Temple and Schur bounds for Cr₂Fe₂ as an open chain of 4

Sites 1, 4 are Cr³⁺ (s = 3/2); sites 2, 3 are Fe³⁺ (s = 5/2). H = Σ J Sᵢ·Sⱼ over 3 bonds (model values, cm⁻¹):
J = 18 on 3–4
J = 16 on 1–2
J = 12 on 2–3
Bound E(S), the lowest energy of total spin S, and find the ground state's spin.

Bounds are rounded outwards (lower ones down, upper ones up), and the squared elements w and the terms of Schur's sum are rounded up. Errors and differences come from the printed numbers.

With S(…) summing spins, H is H₀ = 18 S₃·S₄ + 12 S(1,3,4)·S₂ plus V = 4 S₁·S₂ − 12 S₂·S₄. If S(3,4) and S(1,3,4) have spins a and b, H₀ has Kambe's levels ε = 9 a(a+1) − 6 b(b+1) + 6 S(S+1) − 165. Piece by piece,
  4 S₁·S₂ ≥ −4×(3/2)×(5/2 + 1) = −21
  −12 S₂·S₄ ≥ −12×(5/2)×(3/2) = −45
So V ≥ −21 − 45 = −66.

By Weyl, a sector's nth level is at least its nth ε − 66; ρ is this bound for n = 2. Its first Kambe state has ⟨H⟩ = η ≥ E, where each bond of V adds J × projection factors × the dot product of the groups it joins. V's squared elements w to other states follow from 6j symbols, and only nonzero ones are listed. Temple gives E ≥ η − Σw/(ρ − η) if η < ρ. The Schur complement gives E ≥ L if L < ρ and Σ w/(ε − 66 − L) ≤ η − L.

S = 0, 4 multiplets: (a, b) = (1, 5/2) at ε = −199.5, (2, 5/2) at −163.5, (3, 5/2) at −109.5, (4, 5/2) at −37.5.
  η = −199.5 + 4×(3/5)×(−35/4) − 12×(−3/10)×(−35/4) = −252, and ρ = −229.5.
  To (2, 5/2) at −163.5: w = 12²×1323/320 = 595.35
  Temple: E ≥ −252 − 595.35/22.5 ≥ −278.46, worse than Weyl's −265.5.
  Schur: L = −267.62 works, as 595.35/38.12 ≤ 15.618 ≤ 15.62. Weyl's −265.5 is better.

S = 1, 10 multiplets: (a, b) = (2, 7/2) at ε = −193.5, (1, 5/2) at −187.5, (1, 3/2) at −157.5, (2, 5/2) at −151.5, …
  η = −193.5 + 4×(3/7)×(−45/4) − 12×(1/21)×(−45/4) = −2889/14, between −206.358 and −206.357, and ρ = −253.5.
  To (1, 5/2) at −187.5: w = 12²×3/2 = 216
  To (2, 5/2) at −151.5: w = (12×4 + 12)²×5/882 < 20.41
  To (3, 7/2) at −139.5: w = 12²×600/343 < 251.9
  To (3, 5/2) at −97.5: w = 12²×32/3087 < 1.493
  Temple fails, as η ≥ ρ.
  Schur: L = −258.15 works, as 216/4.65 + 20.41/40.65 + 251.9/52.65 + 1.493/94.65 ≤ 46.452 + 0.503 + 4.785 + 0.016 = 51.756 ≤ 51.792.

S = 2, 14 multiplets: (a, b) = (2, 7/2) at ε = −169.5, (3, 9/2) at −169.5, (1, 5/2) at −163.5, (1, 3/2) at −133.5, …
  η = −169.5 + 4×(3/7)×(−37/4) − 12×(1/21)×(−37/4) = −2521/14, between −180.072 and −180.071. The lowest ε is degenerate, so Weyl's E ≥ −235.5 stands.

Diagonalization certifies −258.9762 ≤ E(0) ≤ −258.9761. Errors from that upper end, relative to η − E ≈ −252 + 258.9761 = 6.9761, with Schur and Ritz keeping the lowest Kambe states exactly:
  Weyl: ≥ −265.5 (94%)
  Temple: ≥ −278.46 (279%)
  1 state: ≥ −267.62 (124%), ≤ −252 (100%)
  2 states: ≥ −259.21 (3.4%), ≤ −258.78 (2.8%)
  3 states: ≥ −258.9767 (<0.01%), ≤ −258.9754 (0.010%)
Second-order perturbation theory, −252 − 595.35/36 ≈ −268.54, is too low by 137% of η − E.

For other spins Weyl gives E(3) ≥ −199.5 from (2, 7/2), E(4) ≥ −151.5 from (2, 7/2), E(5) ≥ −91.5 from (2, 7/2), and no less for the rest. So S = 0 is lowest, by between −258.15 + 258.9761 = 0.8261 and −206.357 + 258.9762 = 52.6192 cm⁻¹.